Four electrons on a ring with a barrier

Four electrons (ħ = m = 1) move in the continuum on a ring of circumference 12, with −6 ≤ x ≤ 6, in the potential v(x) = 2χ[−0.25, 0.25], where χ is 1 on its interval and 0 elsewhere. They have the softened Coulomb repulsion w(r) = 0.5/√(r² + 1) along the chord r = (12/π)|sin(πΔx/12)|. E is the lowest singlet without flux. What does a flux Φ of half a quantum do?

Bounds, including those on w and one-electron levels, are rounded outwards (lower ones down, upper ones up). Gaps come from the printed numbers.

The lowest one-electron levels are:
Φ | orbital | free wavenumber | energy to first order in v | certified at least
0 | 1 | 0 | 0 + 0.083 | 0.026
0 | 2, 3 | ±(1/6)π | 0.137 + 0.083 ± 0.082 | 0.137, 0.242
0 | 4, 5 | ±(1/3)π | 0.548 + 0.083 ± 0.080 | 0.551, 0.692
½ | 1, 2 | ±(1/12)π | 0.034 + 0.083 ± 0.083 | 0.034, 0.106
½ | 3, 4 | ±(1/4)π | 0.308 + 0.083 ± 0.081 | 0.310, 0.437
Dropping w gives E ≥ 2 × 0.026 + 2 × 0.137 = 0.326, and w ≥ w(12/π) ≥ 0.126 for each of six pairs raises that to 1.082.

A preliminary trial state gives E ≤ 1.55. Bazley's inequality w ≥ P[P(w + c)⁻¹P]⁻¹P − c holds for any projection P and shift c > 0. If P keeps the orbital products with energy under the cutoff 1.55 + 6c, all others stay at or above 1.55, and a finite matrix gives the bound. Projected singly, the pairs in the orbitals (1,1,2,2), even or odd under exchange, would trade means for harmonic means:
pair | number | ⟨w⟩ | 1/⟨1/(w + 0.02)⟩ − 0.02
(1,1) even | 1 | 0.248 | 0.205
(1,2) odd | 3 | 0.226 − 0.071 ≈ 0.155 | 0.148
(1,2) even | 1 | 0.226 + 0.071 ≈ 0.297 | 0.254
(2,2) even | 1 | 0.241 | 0.192
First order is about 0.326 + 0.248 + 3 × 0.155 + 0.297 + 0.241 ≈ 1.577. The cutoff 1.67 keeps 46 singlets and gives 1.526. The best trial state's main configurations in the first eight orbitals have these uncertified weights.
orbitals | energy | in that matrix's lowest state | in the best trial state
(1,1,2,2) | 2 × 0.026 + 2 × 0.137 = 0.326 | 0.9287 | 0.9226
(1,2,2,3) | 0.026 + 2 × 0.137 + 0.242 = 0.542 | 0.0267 | 0.0268
(1,1,3,3) | 2 × 0.026 + 2 × 0.242 = 0.536 | 0.0137 | 0.0155
(1,2,3,4) | 0.026 + 0.137 + 0.242 + 0.551 = 0.956 | 0.0086 | 0.0107
(2,2,3,3) | 2 × 0.137 + 2 × 0.242 = 0.758 | 0.0084 | 0.0085
(1,1,2,4) | 2 × 0.026 + 0.137 + 0.551 = 0.740 | 0.0085 | 0.0079
(1,1,4,4) | 2 × 0.026 + 2 × 0.551 = 1.154 | 0.0010 | 0.0015
all others | – | 0.0044 | 0.0065

Rayleigh–Ritz gives upper bounds, and gaps are relative to w's effect, 1.21.
c | cutoff | states | lower | upper | gap | time
0.02 | 1.67 | 46 | 1.526 | 1.543 | 1.4% | 0.096 s
0.2 | 2.75 | 130 | 1.5367 | 1.5402 | 0.29% | 0.13 s
0.5 | 4.55 | 399 | 1.53908 | 1.53966 | 0.048% | 0.28 s
1 | 7.55 | 1129 | 1.539504 | 1.539584 | 0.0066% | 1.2 s
At the fixed cutoff 4.55, c = 0.025 gives 1.53822, c = 0.25 gives 1.53882, c = 0.5 gives 1.53908 and c = 0.55 gives only the omitted states' 4.55 − 6 × 0.55 = 1.25. Altogether 1.539504 ≤ E ≤ 1.539584.

The same method encloses the other states.
state | bound without w | main orbitals and weight | lower | upper | minus E
lowest triplet at Φ = 0 | 0.431 | (1,1,2,3), 96% | 1.601600 | 1.601695 | [0.062016, 0.062191]
lowest quintet at Φ = 0 | 0.956 | (1,2,3,4), over 99% | 2.010357 | 2.010397 | [0.470773, 0.470893]
lowest singlet at Φ = ½ | 0.280 | (1,1,2,2), 95% | 1.483445 | 1.483538 | [−0.056139, −0.055966]
lowest triplet at Φ = ½ | 0.484 | (1,1,2,3), 95% | 1.657198 | 1.657276 | [0.117614, 0.117772]
lowest quintet at Φ = ½ | 0.887 | (1,2,3,4), over 99% | 1.942803 | 1.942859 | [0.403219, 0.403355]
The flux lowers the ground state by between 0.055966 and 0.056139. The ground state is a singlet at both fluxes.

Other repulsions give:
w | ground state at Φ = 0 | at Φ = ½ | shift
0.05/√(r² + 1) | singlet [0.45342, 0.45345] | singlet [0.40569, 0.40573] | [−0.04776, −0.04769]
0.125/√(r² + 1) | singlet [0.63850, 0.63856] | singlet [0.58892, 0.58899] | [−0.04964, −0.04951]
0.25/√(r² + 1) | singlet [0.94292, 0.94305] | singlet [0.89074, 0.89088] | [−0.05231, −0.05204]
0.75/√(r² + 1) | singlet [2.12226, 2.12279] | singlet [2.06374, 2.06424] | [−0.05905, −0.05802]